Delsarte–Yudin bounds for 8 particles on the sphere S² with the harmonic contact repulsion max(0, 1 − r/1.4)²

N = 8 classical particles lie on the unit sphere in ℝ³, and r is the chord between two. The energy E sums max(0, 1 − r/1.4)² over all 28 pairs, and E₀ is its minimum. Particles may coincide.

Bounds are rounded outwards (lower ones down, upper ones up) after allowing for numerical error, which can move even a round value. Gaps and the slack on the trial come from the printed bounds, and shares of the slack are rounded so that they add up.

Write max(0, 1 − r/1.4)² as f(t), with t = x·y = 1 − r²/2. The zonal polynomials of S² are P₁ = t, P₂ = (3t² − 1)/2, P₃ = (5t³ − 3t)/2, P₄ = (35t⁴ − 30t² + 3)/8, P₅ = (63t⁵ − 70t³ + 15t)/8, … By the addition theorem, each structure factor S_k = 1 + (1/4) Σ_pairs P_k(t) is a sum of squares. For h = Σ c_k P_k,
E = 32 c₀ − 4 h(1) + Σ_pairs (f − h) + 4 Σ_(k≥1) c_k S_k,
so E₀ ≥ 32 c₀ − 4 h(1) if h ≤ f and c₁, c₂, … ≥ 0. Numerically f = 0.0817 + 0.197 P₁ + 0.210 P₂ + 0.149 P₃ + 0.0793 P₄ + 0.0427 P₅ + 0.0331 P₆ + 0.0286 P₇ + 0.0208 P₈ + … No coefficient with 1 ≤ k ≤ 20 is below −10⁻⁵.

Linear programs find h, and interval arithmetic proves h ≤ f. The dual optimum (uncertified) gives a particle w partners at each contact point t, and its first negative S_k shows the least degree worth trying next. Up to degree 1 nothing beats h = 0 noticeably.
degree | t (w) with w ≥ 0.01 | f(t) | lower bound | next S_k ≤ −0.002 (k ≤ 30) | seconds
2 | −1 (1.6), 0.111 (5.4) | 0, 0.002 | 0.048 | S₃ = −1.5 | 0.1
3 | −0.729 (2.7), 0.229 (4.3) | 0, 0.013 | 0.2182 | S₇ = −0.38 | 0.1
7 | −0.755 (2.4), −0.357 (0.47), 0.239 (4.1) | 0, 0, 0.014 | 0.2325 | S₁₂ = −0.15 | 0.09
12 | −0.76 (2.3), −0.402 (0.55), 0.239 (4.1) | 0, 0, 0.014 | 0.2327 | S₁₇ = −0.097 | 0.09
17 | −0.762 (2.3), −0.562 (0.14), −0.38 (0.47), 0.239 (4.1) | 0, 0, 0, 0.014 | 0.2330 | – | 0.1

The best of 300 descents has, numerically, the point group D4d and the same distances around every particle. Its pairs lie at t = −0.794 (×8), −0.405 (×4), 0.199 (×8), 0.298 (×8), where f = 0, 0, 0.009208, 0.02353 (at the unrounded t). Its S_k start 0, 0.023, 0, 1.0, 2.9, 0.62, 0.39, 0.21. Its verified energy gives 0.2330 ≤ E₀ ≤ 0.2620. Relative to the upper bound, the gap is 82% at degree 2, 17% at 3, 11% at 7, 11% at 12 and 11% at 17.

A short certificate is exactly
h = 0.04937 + 0.1187 P₁ + 0.1029 P₂ + 0.056 P₃ + 0.0099 P₇,
with h ≤ f proved on 21 subintervals. It has h(1) = 0.33687 against f(1) = 1, so E₀ ≥ 0.2323. Its slack on the trial is 0.0297. From unrounded values, the S_k supply 84.9% of that, including S₂ (32.0%) and S₇ (52.9%). The table shares out the rest, assigning the trial's pairs to the nearest local minimum of f − h.
t | P₁, P₂, P₃, P₇ | f | h | pairs | share of slack
−0.754 | −0.754, 0.353, 0.059, 0.051 | 0 | −0.00001 | 8 | 7.3%
−0.358 | −0.358, −0.308, 0.422, 0.114 | 0 | −0.00001 | 4 | 1.3%
0.239 | 0.239, −0.414, −0.324, −0.287 | 0.01411 | 0.01410 | 16 | 6.5%

The same h gives E₀ ≥ 0.024685N² − 0.168435N for every N.
N | lower | upper
6 | −0.122 | 0.001
7 | 0.0305 | 0.1166
8 | 0.2323 | 0.2620
9 | 0.4835 | 0.5135
10 | 0.7841 | 0.8722
A negative bound says less than E₀ ≥ 0, which holds as f ≥ 0.